The best shape of cluster for the Hubbard model on the square bilayer at n = 3/4

Spin-½ electrons move on an infinite two-dimensional lattice with sites A and B in each cell. Each cell's bonds, with the far end's cell offset in brackets, are of two types:
  α: A–A(1,0), B–B(1,0), A–A(0,1), B–B(0,1)
  β (between the layers): A–B
Each site has five bonds.

  H = −Σ_bonds t T_ij + Σ_sites U d_i,

with T_ij = Σ_σ (c†_iσ c_jσ + h.c.), n_i = n_i↑ + n_i↓ and d_i = n_i↑ n_i↓. Here t = 1 and U = 12. There are n = 3/4 electrons per site, or 3/2 per cell, and e is the ground-state energy per site.

Which of these clusters of six sites gives the highest lower bound on e? Sites are named by position, so B10 is site B of cell (1,0).
  (a) A00 B00 A01 A11 A20 A21
  (b) A00 B00 A01 B10 A11 A12
  (c) A01 B01 A02 A10 B10 B11
  (d) A00 A01 B01 A02 A10 B11
  (e) A01 A10 A11 B11 A12 A21
  (f) A01 B01 A02 A10 A11 B11
  (g) A00 B00 A01 A10 A11 B11
  (h) A00 B00 A01 B01 A10 A11
  (i) A00 B00 A01 B01 A10 B10

Bounds are rounded outwards (lower ones down, upper ones up). Gaps come from the printed numbers.

Averaging a ground state over the lattice's symmetries keeps its energy and gives equivalent terms equal means. All sites are equivalent. So if a cluster operator h has the same total coefficient, for each type of term, as one cell of H − μ Σ n_i, then 2e − 1.5μ = ⟨h⟩, which is at least the lowest level λ of h over all sectors of particle number and Sᶻ. Each bound has its own best μ, and a cluster's means refer to a mixture of the lowest states of h with the right density. A cell has four α bonds and one β bond, so with the sites numbered as listed, equal weights are:
cluster | bonds | shape | weight of a bond (α, β) | of a site
(a) | α 13 34 46 56, β 12 | path | 1, 1 | 1/3
(b) | α 13 24 35 56, β 12 | path | 1, 1 | 1/3
(c) | α 13 26 56, β 12 45 | path | 4/3, 1/2 | 1/3
(d) | α 12 15 24 36, β 23 | tree | 1, 1 | 1/3
(e) | α 13 23 35 36, β 34 | star | 1, 1 | 1/3
(f) | α 13 15 26 45, β 12 56 | 4-ring, two dangling sites | 1, 1/2 | 1/3
(g) | α 13 14 35 45, β 12 56 | 4-ring, two dangling sites | 1, 1/2 | 1/3
(h) | α 13 15 24 36 56, β 12 34 | two 4-rings | 4/5, 1/2 | 1/3
(i) | α 13 15 24 26, β 12 34 56 | two 4-rings | 1, 1/3 | 1/3

Upper bounds come from trial states. Uncorrelated sites, filled at random so as to minimize just the on-site terms, have energy 0. A Hartree–Fock state (local spins up to 0.37, a net spin of 0.03 per site) gives e ≤ −0.7395. Separate strips holding 4/5 of the bonds, in matrix-product states of bond dimension 120, give e ≤ −0.8353. A gap is the distance from a lower bound to −0.8353, relative to the energy 0.8353 gained over the uncorrelated sites.

Each bound is at its best μ. N lists the particle numbers in one optimal mixture, with uncertified probabilities.
cluster | equal weights | optimized weights | gap | N | seconds
(a) | −2.1017 | −2.0356 | 144% | 4 (0.50), 5 (0.50) | 0.4
(b) | −2.1017 | −2.0200 | 142% | 4 (0.50), 5 (0.50) | 0.6
(c) | −2.2510 | −2.0730 | 148% | 4 (0.50), 5 (0.50) | 0.5
(d) | −2.0141 | −1.8569 | 122% | 4 (0.50), 5 (0.50) | 0.8
(e) | −1.6315 | −1.4391 | 72% | 4 (0.50), 5 (0.50) | 0.4
(f) | −1.8738 | −1.7464 | 109% | 4 (0.50), 5 (0.50) | 0.5
(g) | −1.7200 | −1.6004 | 92% | 4 (0.50), 5 (0.50) | 0.4
(h) | −1.6259 | −1.5307 | 83% | 4 (0.50), 5 (0.50) | 0.5
(i) | −1.8866 | −1.8313 | 119% | 4 (0.50), 5 (0.50) | 0.3

Cluster (e) is best after optimization, while with equal weights (h) is best. More bonds do not settle it: (h) has 7, against 5 in (e). Reweighting helps (e) most, by 0.1924.

The weights of (c), at μ = 1.35, round to
  h = −0.26 T_13 − 1.94 T_26 − 1.8 T_56 − 0.6 T_12 − 0.4 T_45 + 1.6 d_1 + 6 d_2 + 0.61 d_3 + 0.42 d_4 + 5.19 d_5 + 10.18 d_6 − 0.13 n_1 − 0.8 n_2 − 0.05 n_3 − 0.05 n_4 − 0.71 n_5 − 0.96 n_6.
With 0, 1, 2, … electrons the lowest levels are about 0.00, −3.55, −5.50, −5.95, −6.170, −6.172, −5.96, −5.33, −4.58, −2.78, 1.37, 8.12, 18.60. The proved minimum gives e ≥ [−6.1716 + 1.35 × 1.5]/2 = −2.0733. A separate certificate, not shown, has less rounded coefficients, and its own minimum over all particle numbers gives −2.0730.

The weights of (h), at μ = 2.01, round to
  h = −1.11 T_13 − 1.89(T_15 + T_36)/2 − 0.27 T_24 − 0.73 T_56 − (T_12 + T_34)/2 + 12.73(d_1 + d_3)/2 + 3.23(d_2 + d_4)/2 + 8.04(d_5 + d_6)/2 − 2.28(n_1 + n_3)/2 − 0.52(n_2 + n_4)/2 − 1.22(n_5 + n_6)/2.
The levels are about 0.00, −2.92, −5.06, −5.68, −6.078, −6.076, −6.02, −4.69, −3.08, 0.15, 3.64, 9.23, 15.96. The proved minimum gives e ≥ [−6.0777 + 2.01 × 1.5]/2 ≥ −1.5314. A separate certificate with less rounded coefficients gives −1.5307.

For (e), at μ = 1.38, h is the sum over rows of the coefficient times the average of the operators.
operators | equal share | mean at equal shares (uncertified) | optimized coefficient, rounded
d_i, total 24:
  d_1, d_2, d_5, d_6 | 2/3 | 0.01 | 6.44
  d_3 | 1/6 | 0.09 | 15.95
  d_4 | 1/6 | 0.01 | 1.61
n_i, total −2.76:
  n_1, n_2, n_5, n_6 | 2/3 | 0.75 | −0.51
  n_3 | 1/6 | 0.76 | −2.12
  n_4 | 1/6 | 0.75 | −0.13
The terms that leave no choice add −4(T_13 + T_23 + T_35 + T_36)/4 − T_34.
The levels are about 0.00, −3.57, −4.89, −4.915, −4.948, −4.949, −4.74, −3.38, −1.99, −0.58, 0.82, 4.26, 18.48. The proved minimum gives e ≥ [−4.9487 + 1.38 × 1.5]/2 ≥ −1.4394. A separate certificate with less rounded coefficients gives −1.4391. Equal weights let ⟨d_3⟩ exceed ⟨d_4⟩ by 0.08, and the optimum brings both to about 0.02.

The gap 0.6038 of (e) splits among the terms of H by the difference of their uncertified means:
term | coefficient per site | mean in the bound | in the best trial state | part of the gap
T_ij on α bonds | −2 | 0.68963 | 0.35741 | 0.664
T_ij on β bonds | −0.5 | 0.68961 | 0.58423 | 0.053
d_i | 12 | 0.02375 | 0.01430 | −0.113

Two shapes can share H, each adding its own λ. Pairing (e) with (a), (b), (c), (d), (f), (g), (h) or (i) gains nothing at this precision.

Result: −1.4391 ≤ e ≤ −0.8353, a gap of 72%. The lower bound comes from the separate certificate for cluster (e). The best mean-field energy found, −0.7395, is too high by 0.0958 to 0.6996.

With U set to zero, the optimized bounds become (a) −3.0701, (b) −3.0534, (c) −3.1133, (d) −2.8181, (e) −2.1651, (f) −2.6643, (g) −2.5095, (h) −2.4178 and (i) −2.8112, so the lead is unchanged.